52 particles with the image-screened repulsion 1/r − 1/√(r² + 1) in a periodic 2D cell

52 identical classical particles lie in a periodic cell of area 52, which is a square. They and their images interact by v(r) = 1/r − 1/√(r² + 1). Enclose e₀, the least value of the energy per particle e.

Bounds, including those on the frustration, are rounded outwards (lower ones down, upper ones up). Gaps come from the printed bounds.

The edges are 7.211, 7.211, and the wave exp(2πik·x) with indices (n₁ n₂) has k² = q/52, where q = n₁² + n₂². Take Ewald's split v = s + w with s = ∫ exp(−τr²) (1 − exp(−τ)) dτ/√(πτ) over τ > π, and let a hat denote the Fourier transform. Then e = b + ½ Σ s(r) + ½ Σ m ŵ(k). The first sum is over a particle's partners and images, averaged over particles, and the second over k ≠ 0, with m = |Σ exp(2πik·x)|²/2704. The constant is b = [ŵ(0) − w(0)]/2 = 1.64042. Both sums are nonnegative, so e₀ ≥ 1.6404.

A Bravais lattice fits if its reciprocal basis has integer indices with determinant ±52. The best found are:
basis | q | first three r (partners) | ½ Σ s | ½ Σ m ŵ | e, at most
(7 −2) (5 6) | 53, 61 | 1.01 (2), 1.083 (2), 1.144 (2) | 0.02054 | 0.01927 | 1.68023
(6 −4) (1 8) | 52, 65 | 1 (2), 1.118 (4), 1.803 (4) | 0.020763 | 0.019469 | 1.68066
(1 7) (7 −3) | 50, 58 | 0.981 (2), 1.056 (2), 1.24 (2) | 0.022933 | 0.021438 | 1.68480
(6 4) (4 −6) | 52, 52 | 1 (4), 1.414 (4), 2 (4) | 0.024362 | 0.022743 | 1.68753
None of 304 numerical descents beats the first.

Following Delsarte and Yudin, move a function g(x) = Σ g_k cos(2πk·x)/52 from the first sum to the second. Both stay nonnegative if g lies below s summed over images and g_k ≥ −ŵ(k), and the bound rises by [g₀ − g(0)]/2. Linear programs find g, and Taylor bounds on boxes prove the inequality. Gaps are relative to the 0.0398 between b and the upper bound. Unused waves have g_k = 0, so their ½ Σ m ŵ is dropped, which is listed for the best trial on the same scale. The relaxed (dual) optimum can give an unused wave an impossible m ≤ −0.002, and the first with k² < 5.5 is named.
q up to | waves | lower bound | gap | dropped | violated | seconds
17 | 56 | 1.6432 | 93% | 48% | m(3 3) = −0.81 | 0.2
34 | 108 | 1.6559 | 61% | 48% | m(6 0) = −0.015 | 0.3
58 | 184 | 1.6601 | 51% | 23% | m(8 3) = −0.20 | 0.5
116 | 364 | 1.67761 | 6.6% | under 0.1% | m(9 6) = −0.11 | 0.5
173 | 552 | 1.67815 | 5.2% | under 0.1% | m(13 3) = −0.015 | 1.2
261 | 828 | 1.67818 | 5.2% | under 0.1% | m(12 11) = −0.084 | 1.3
So 1.67818 ≤ e₀ ≤ 1.68023.

Some waves of the best certificate, with m averaged over those related by symmetry (uncertified; 0 means zero within the solvers' tolerance):
indices | number | q | k | ŵ | ŵ + g_k | m, relaxed | m, trial
(1 0) | 4 | 1 | 0.139 | 2.24 | 2.27 | 0 | 0
(1 1) | 4 | 2 | 0.196 | 1.70 | 1.72 | 0 | 0
(2 0) | 4 | 4 | 0.277 | 1.13 | 1.15 | 0 | 0
(6 2) | 8 | 40 | 0.877 | 0.0286 | 0.00977 | 0 | 0
(5 4) | 8 | 41 | 0.888 | 0.0264 | 0.00785 | 0 | 0
(6 3) | 8 | 45 | 0.930 | 0.0192 | 0.0035 | 0 | 0
(7 0) | 4 | 49 | 0.971 | 0.0140 | 0.00060 | 0 | 0
(5 5) | 4 | 50 | 0.981 | 0.0130 | 0.00085 | 0 | 0
(7 1) | 8 | 50 | 0.981 | 0.0130 | 0.00037 | 0 | 0
(6 4) | 8 | 52 | 1.000 | 0.0111 | 0.00023 | 0 | 0
(7 2) | 8 | 53 | 1.010 | 0.0103 | 0 | 0.049 | 0.25
(7 3) | 8 | 58 | 1.056 | 0.00704 | 0 | 0.28 | 0
(6 5) | 8 | 61 | 1.083 | 0.00562 | 0 | 0.22 | 0.25
(8 0) | 4 | 64 | 1.109 | 0.00450 | 0 | 0.16 | 0
(7 4) | 8 | 65 | 1.118 | 0.00417 | 0.00032 | 0 | 0
(8 1) | 8 | 65 | 1.118 | 0.00417 | 0 | 0.13 | 0
(8 2) | 8 | 68 | 1.144 | 0.00335 | 0.00039 | 0 | 0.25
(6 6) | 4 | 72 | 1.177 | 0.00250 | 0.00085 | 0 | 0
(8 3) | 8 | 73 | 1.185 | 0.00232 | 0.0012 | 0 | 0
(7 5) | 8 | 74 | 1.193 | 0.00216 | 0.0011 | 0 | 0
Over all waves, and from unrounded values, the trial's ½ Σ (ŵ + g_k) m is 26% of the gap, with 19% from (8 2), and its pairs' s − g is the rest.

The infinite triangular crystal has e = 1.67780. This cell provably frustrates it, by between 0.00038 and 0.0025 per particle.